Stark shift of methyl acrylate at 10 kV/cm

Treat methyl acrylate (SMILES C=CC(=O)OC), with the dihedrals O(terminal)–C–C–C near 0° and O–C–O–C near 0°, as a rigid rotor with principal axes a, b and c, ignoring nuclear spin and any torsion or inversion (whose tunnelling can average away a component of a real dipole). Its calculated dipole (B3LYP/def2-SVPD) is 0.08 D along the a axis and 1.63 D along the b axis. With no angular momentum about the field, a state is a function of the field's direction n = (x, y, z) in the frame (a, b, c). In GHz, with its rounded rotational constants, a coupling of 0.5034 per D·kV/cm and L = −i n×∇ on the unit sphere,

H = 10.3 L_x² + 2.31 L_y² + 1.91 L_z² − 0.4x − 8.21y.

Bound its lowest eigenvalue E, and how well 10 kV/cm orients the dipole. All claims are about this model, not about experiment.

Bounds, including derived ones and any figure marked "at least", are rounded outwards (lower ones down, upper ones up), and the field term's minimum is rounded down. Gaps and percentages come from the printed bounds.

The field term alone gives E ≥ −8.21974. To use the kinetic energy, take Barta's bound E ≥ min Hψ/ψ with ψ = exp(k·n). The linear part of this local energy is (4.22k_x − 0.4)x + (12.21k_y − 8.21)y, when k_z = 0, and the rest is −10.3(n×k)_x² − 2.31(n×k)_y² − 1.91(n×k)_z². Cancelling the linear part, with k ≈ (0.0948, 0.672, 0), proves E ≥ −4.68. The better choice k = (0, 0.47, 0) has

Hψ/ψ ≈ −0.4x − 2.471y − 0.422x² − 2.275z².

Add 2.28(x² + y² + z² − 1), which is zero, and complete the squares:

1.858(x − 0.1076)² + 2.28(y − 0.542)² + 0.00473z² − 2.971.

Done in exact fractions, this gives E ≥ −2.98.

From above, k = (0.07, 0.6, 0) has |⟨n⟩| = coth 2|k| − 1/(2|k|) = 0.368281, with |k| = 0.604070, and energy (0.368281/0.604070)(2.11·0.07² + 6.105·0.6² − 0.4·0.07 − 8.21·0.6). Hence E ≤ −1.674.

For a convergent ladder, keep the spherical harmonics up to J, and within the rest replace the field term by its minimum, about −8.21974. That lowers H and leaves only shell J + 1 coupled; higher shells lie above 1.91(J + 2)(J + 3) − 8.21974. At J = 0 the coupled levels solve E = −0.4²/[3(−4.000 − E)] − 8.21²/[3(3.990 − E)], the rest of shell 1 lies at 4.390, and the bound is the least of all these.

J | lower | Ritz (upper) | gap/|E| | time
0 | −4.1 | 0 | 241% | 4 ms
1 | −1.76 | −1.63 | 7.6% | 5 ms
2 | −1.7020 | −1.7001 | 0.11% | 5 ms
3 | −1.701524 | −1.701511 | 0.00076% | 5 ms
4 | −1.7015221 | −1.7015219 | 1.2×10⁻⁵% | 7 ms

So the exponentials miss E by 75% from below and 1.6% from above, and the ladder passes them at J = 1 and J = 2. Second-order perturbation theory, −(0.4²/4.22 + 8.21²/12.21)/3 = −1.853, is too low by at least 0.15. Harmonic libration about the field, with quanta 5.604 and 13.00, gives half their sum less 8.21974, or 1.082, too high by at least 2.7. Taken alone, the dipole along a gives [−0.012611, −0.012610] and the dipole along b gives [−1.6925, −1.6924]; their sum is too low by at least 0.0034.

E is concave in the field, and its slope against the relative field is −√(0.4² + 8.21²)⟨cos⟩, for the angle between dipole and field. At 9.9 and 10.1 kV/cm it is at least −1.67015 and −1.73313, against at most −1.70152 midway. So (−1.67015 + 1.70152)/0.01 ≤ √(0.4² + 8.21²)⟨cos⟩ ≤ (−1.70152 + 1.73313)/0.01, and for methyl acrylate ⟨cos⟩ lies in [0.3816, 0.3846]. The last Ritz state has ⟨n⟩ = (0.045, 0.381, 0), uncertified, for a dipole along (0.049, 0.999, 0). The next eigenvalue of this H, 4.22 above E without a field, lies in [3.400412, 3.400414] by the last row's matrices, which is 5.10193 to 5.10194 above it.

Gaps and ratios use the printed bounds unless stated. Intermediate decimals and uncertified values are each rounded from full precision. The comparisons with E use the table's best bounds, which are tighter than the worked exponentials'.